Magnetization steps of spins 1/2 on a cube with a site inserted in each edge

All 20 sites have spin s = 1/2. H = Σ J Sᵢ·Sⱼ over 24 bonds:
J = 1 on 1–9, 1–10, 1–11, 2–9, 2–12, 2–13, 3–12, 3–14, 3–15, 4–10, 4–14, 4–16, 5–16, 5–17, 5–18, 6–11, 6–17, 6–19, 7–13, 7–19, 7–20, 8–15, 8–18, 8–20
Bound the lowest energy E(S) of each total spin. With M the total Sᶻ, which M are provably the ground state's in H − hM?

Bounds on E(S) are rounded outwards (lower ones down, upper ones up). Gaps, steps and percentages come from the printed numbers.

The polarized state has E(10) = 24×0.25 = 6. A magnon Σ uᵢS⁻ᵢ lowers this by ε if εuᵢ = Σⱼ J sⱼ(uᵢ − uⱼ). Here Σⱼ J sⱼ is 1.5 on {1…8} and 1 on {9…20}, which leads to ε(ε − 1/2)³(ε − 1)⁵(ε − 3/2)(ε − 2)³(ε − 5/2)(ε² − (5/2)ε + 1/2)³ = 0. The largest ε is 2.5. Magnons are bosons whose hard cores and SᶻSᶻ repulsion (J > 0) only raise the energy, so E(10 − k) ≥ 6 − 2.5k, and ε is the saturation field. A mode with this ε has u = 3 on {1…8} and −2 on {9…20}.

For S = 4, split H − (18/7)M into solvable pieces and their symmetry images, whose minima add up to a lower bound. S(A) sums the spins on the sites A, and a ⊗ b → c gives the sizes of two spins and of their sum. M′ is a piece's own M:
  (3/7) S₁·S₉ − (3/7)M′ is least at 1/2 ⊗ 1/2 → 0: (3/7)×(−3/4) − (3/7)×0 = −9/28 [24 images]
  (2/7) S₁·S(9,10) − (3/7)M′ is least at 1/2 ⊗ 1 → 1/2: (2/7)×(−1) − (3/7)×(1/2) = −1/2 [24 images]
Bonds in several pieces get their full J: 3/7 + 2×2/7 = 1 on 1–9 (and bonds equivalent by symmetry). The pieces' fields total 6×3/7 = 18/7 on every site. The sum is −24×9/28 − 24×1/2 = −138/7, so at M = S, E(S) ≥ −138/7 + (18/7)S.

A moment bound minimizes ⟨H⟩ requiring only ⟨O†O⟩ ≥ 0 for spin polynomials O of a given degree (at degree 3, scalars and vectors on connected sites), and that S² acts as S(S+1) in the moments used. From degree 2 it also uses two facts about a sector's lowest state: ⟨[H, Sᵢ·Sⱼ×Sₖ]⟩ = 0, and ⟨[O, [H, O]]⟩ ≥ 0 for O = Σ c Sᵢ·Sⱼ. At S = 4 the sizes are 10 (<0.1 s), 375 (1 s) and 555 (2 s) moments. Certified bounds on E(S), with the pieces retuned for each S:
S | multiplets | magnons ≥ | pieces ≥ | degree 1 ≥ | degree 2 ≥ | degree 3 ≥ | trial ≤
9 | 19 | 3.500 | 3.428 | −8.251 | 3.499 | 3.499 | 3.500
8 | 170 | 1.000 | 0.857 | −10.501 | 0.956 | 1.038 | 1.087
7 | 950 | −1.500 | −1.715 | −12.501 | −1.426 | −1.311 | −1.209
6 | 3705 | −4.000 | −4.286 | −14.251 | −3.643 | −3.504 | −3.361
5 | 10,659 | −6.500 | −6.858 | −15.751 | −5.632 | −5.474 | −5.282
4 | 23,256 | −9.000 | −9.429 | −17.001 | −7.301 | −7.164 | −6.979
3 | 38,760 | −11.500 | −10.000 | −18.001 | −8.597 | −8.505 | −8.360
2 | 48,450 | −14.000 | −10.000 | −17.132 | −9.408 | −9.364 | −9.331
1 | 41,990 | −16.500 | −10.000 | −16.273 | −9.181 | −9.081 | −8.811
0 | 16,796 | −19.000 | −10.000 | −15.170 | −8.963 | −8.818 | −8.542

Relative to the spectrum's width, about 6 + 9.331 = 15.331, the worst gaps to the trial energies are 68% for magnons (at S = 0), 16% for pieces (at S = 4), 77% for degree 1 (at S = 9), 2.7% for degree 2 (at S = 0) and 1.8% for degree 3 (at S = 0).

M = S is lowest wherever its trial energy − hS is below the lower bound − hS′ of every other spin S′. That proves these steps below saturation:
  M = 2 between h = 0 and −8.505 + 9.331 = 0.826
  M = 3 between h = −8.36 + 9.364 = 1.004 and −7.164 + 8.36 = 1.196
  M = 8 between h = 1.087 + 1.311 = 2.398 and 3.5 − 1.087 = 2.413
  M = 9 between h = 3.5 − 1.038 = 2.462 and 6 − 3.5 = 2.5
The widest of these, at 1/5 of the full M, spans 33% of the saturation field. With the upper and lower bounds swapped, the same test shows that S = 0 and 1 are never lowest at any h ≥ 0. The table leaves M = 4, 5, 6 and 7 undecided. The graph is bipartite, so Lieb–Mattis gives S = 2 at h = 0 without any numerics.